Moment hierarchy for the spin-1/2 Heisenberg model on the J₁–J₂–J₃ honeycomb lattice, J = (1, 0.5, 0.2)

Spins 1/2 sit on the infinite J₁–J₂–J₃ honeycomb lattice. Its 2D cell has two sites (A1, A2), and A2(−1,0) is A2 shifted by (−1,0) cells. Each cell's twelve bonds form three symmetry classes:
class 1, J₁ = 1: A1–A2, A1–A2(−1,0), A1–A2(0,−1) (first neighbours, making a connected net)
class 2, J₂ = 0.5: A1–A1(1,0), A1–A1(0,1), A1–A1(1,−1), A2–A2(1,0), A2–A2(0,1), A2–A2(1,−1) (second neighbours, making separate nets)
class 3, J₃ = 0.2: A1–A2(1,−1), A1–A2(−1,1), A1–A2(−1,−1) (third neighbours, making separate nets)
H = Σ J Sᵢ·Sⱼ counts each bond once, with ħ = 1. Bound the ground-state energy per site, e.

Bounds and proved ranges are rounded outwards (lower ends down, upper ends up), and a tiny safety margin can shift even round values. Gaps and percentages come from the printed numbers.

Let c₁, c₂, c₃ be the means of ⟨S·S⟩ over each class. Then e = 1.5 c₁ + 1.5 c₂ + 0.3 c₃. Squares give a first bound. Their four-spin terms cancel by S×S = iS, and an unbonded pair is given its extreme S·S.
Let S be A1's spin, and L₁ the sum over A2, A2(−1,0), A2(0,−1), L₂ the sum over A1(1,0), A1(−1,0), A1(0,1), A1(0,−1), A1(1,−1), A1(−1,1) and L₃ the sum over A2(1,−1), A2(−1,1), A2(−1,−1). For U = −1.96 S − 0.5 L₁ − 0.16 L₂ − 0.01 L₃ + iS×(L₁ + 0.33 L₂ + 0.02 L₃) and V = 0.98 + S·(L₁ + 0.33 L₂ + 0.02 L₃),
  0 ≤ U†·U + V² = 3.8416 + 5.84 S·L₁ + 2.3531 S·L₂ + 0.156 S·L₃ + L₁² + 0.655 L₁·L₂ + 0.04 L₁·L₃ + 0.107275 L₂² + 0.0131 L₂·L₃ + 0.0004 L₃².
On average S·L₁ = 3c₁, S·L₂ = 6c₂, S·L₃ = 3c₃, L₁² = 2.25 + 6c₂, L₁·L₂ ≤ 1.5 + 6c₁ + 6c₃, L₁·L₃ ≤ 0.75 + 6c₂, L₂² ≤ 9 + 12c₂, L₂·L₃ ≤ 3 + 6c₁ and L₃² ≤ 3.75, so 21.5286 c₁ + 21.6459 c₂ + 4.398 c₃ ≥ −8.110375.
Multiplying by 0.06967 gives e ≥ −0.56505 + R, with the remainder R = 0.00011 c₁ − 0.00807 c₂ − 0.00641 c₃ (rounded away from zero). Since c₁ ≥ −3/4, c₂ ≤ 1/4 and c₃ ≤ 1/4, R ≥ −0.00371. So e ≥ −0.5688.

Any state bounds e from above. These repeat a unit along the given cell vectors, perhaps with commuting or disjoint gates on top, so that interval arithmetic can evaluate them on the infinite lattice.
optimized unit | repeated by | e ≤
eight unentangled spins | (2,−2) (1,1) | −0.225 + 10⁻⁶
eight spins with 48 commuting gates exp(−iθSᶻSᶻ), one a bond, in local axes | (2,−2) (1,1) | −0.3782
one 16-site cluster | (3,−2) (1,2) | −0.3950
one 16-site cluster joined by three 4-site gates | (3,−2) (1,2) | −0.3958

The matrix ⟨P†Q⟩ over any list of operators is positive semidefinite in every state. A ground state averaged over symmetries keeps its energy, so entries can be equated under translations and 12 point operations, and many vanish or coincide by spin symmetries and time reversal. Optimizing over the remaining entries, or moments, is a semidefinite program, whose dual certificate is verified in interval arithmetic. The list is centred on A1, with 1 included, and reach is the sum of an operator's sites' distances from the centre, in bonds. For example, with A1, A2, A1(1,0) as sites 0 to 2, the matrix's real part, summed over components, includes
P \ Q | S₀ | S₁ | S₂ | iS₀×S₁ | iS₀×S₂
S₀ | 3/4 | c₁ | c₂ | −c₁ | −c₂
S₁ | c₁ | 3/4 | c₁ | c₁ | 0
S₂ | c₂ | c₁ | 3/4 | 0 | c₂
iS₀×S₁ | −c₁ | c₁ | 0 | 3/8 − (1/2)c₁ | (1/2)c₁
iS₀×S₂ | −c₂ | 0 | c₂ | (1/2)c₁ | 3/8 − (1/2)c₂

rung | operators added (how many) | moments | e ≥ | relative gap to −0.3958 | uncertified c₁, c₂, c₃ | seconds
1 | Sᵢ to reach 1 (13) | 7 | −0.6751 | 71% | −0.25, −0.25, 0.25 | <0.1
2 | Sᵢ to reach 3 (73) | 39 | −0.6751 | 71% | −0.25, −0.25, 0.25 | <0.1
3 | Sᵢ·Sⱼ on bonds to reach 2 (45) | 99 | −0.5359 | 35% | −0.30, −0.07, 0.08 | <0.1
4 | Sᵢ×Sⱼ on bonds to reach 3 (111) | 439 | −0.4691 | 19% | −0.30, −0.02, 0.06 | 0.4
5 | rank-2 SᵢSⱼ on bonds to reach 2 (45) | 439 | −0.4691 | 19% | −0.30, −0.02, 0.06 | 0.4
6 | products of spins two steps apart to reach 2 (171) | 1200 | −0.4628 | 17% | −0.27, −0.05, 0.07 | 1
7 | Sᵢ to reach 4 (121); Sᵢ·Sⱼ on bonds to reach 6 (357); rank-2 SᵢSⱼ on bonds to reach 6 (357); three-spin products to reach 2 (264) | 6516 | −0.4450 | 12% | −0.24, −0.07, 0.07 | 75
Rank 2 is the symmetric traceless part of the tensor product, and pairs two steps apart get all three products. Three-spin products live on connected triples, as Sᵢ(Sⱼ·Sₖ) and Sᵢ·(Sⱼ×Sₖ).

Starting from rung 6's −0.4628, each group of operators is either dropped or extended by one shell, and the extensions' gains were used to choose rung 7:
operators | e ≥ if dropped | next reach (how many) | moments | e ≥ if extended
Sᵢ | −0.4722 | 4 (121) | 1225 | −0.4622
Sᵢ·Sⱼ on bonds | −0.4640 | 3 (111) | 1461 | −0.4622
Sᵢ×Sⱼ on bonds | −0.4720 | 4 (165) | 1708 | −0.4627
rank-2 SᵢSⱼ on bonds | −0.4629 | 3 (111) | 1461 | −0.4627
products of spins two steps apart | −0.4691 | 3 (495) | 2458 | −0.4622
three-spin products | absent | 2 (264) | 1805 | −0.4466
Dropping Sᵢ costs most, 0.0094 or 14% of that rung's gap. Of the extensions that were run, that of three-spin products gains most, 0.0162 or 24% of that rung's gap. Adding Sᵢ·Sⱼ on bonds gained 0.1392 at first, but only 0.0012 of that is lost by dropping them now.

Rung 7 raises the −0.5688 worked out above to −0.4450, with a separate certificate that isn't printed. So −0.4450 ≤ e ≤ −0.3958, which is 0.1708 to 0.2200 below the unentangled state's −0.225. Diagonalizing 16 sites with periods (3,−2) (1,2) gives an uncertified −0.4319. Minimizing and maximizing a mean under rung 6 and e ≤ −0.3958 bounds it too.
symmetry-averaged mean | rung 7, uncertified | best trial state | proved range
c₁ | −0.241 | −0.288 | −0.374 to −0.098
c₂ | −0.069 | 0.031 | −0.179 to 0.134
c₃ | 0.065 | −0.033 | −0.149 to 0.196
S·S on A1–A2(1,0) (2 steps) | 0.078 | not run | −0.104 to 0.137
S·S on A1–A1(1,1) (2 steps) | 0.018 | not run | −0.152 to 0.182
S·S on A1–A2(1,1) (3 steps) | −0.149 | not run | ≥ −0.376 (valid, but the solve stopped short)
S·S on A1–A2(2,0) (3 steps) | 0.002 | not run | not run
S·S on A1–A2(2,1) (4 steps) | 0.009 | not run | not run

At other values of J₂, rung 6 and a state with commuting gates, its repeating unit and angles chosen afresh for each row, give these bounds, beside the rung's uncertified means:
J₂ | e ≥ | e ≤ | relative gap | c₁ | c₂ | c₃ | S·S on A1–A2(1,0)
−0.1 | −0.6807 | −0.6390 | 6.5% | −0.37 | 0.20 | −0.21 | −0.17
0.1 | −0.5674 | −0.5135 | 10% | −0.38 | 0.17 | −0.17 | −0.12
0.3 | −0.4773 | −0.4034 | 18% | −0.36 | 0.11 | −0.11 | −0.03
0.7 | −0.5160 | −0.4091 | 26% | −0.18 | −0.13 | 0.10 | 0.06
0.9 | −0.6108 | −0.4886 | 25% | −0.11 | −0.17 | 0.08 | 0.04
1.3 | −0.8338 | −0.6734 | 24% | −0.07 | −0.19 | 0.06 | 0.03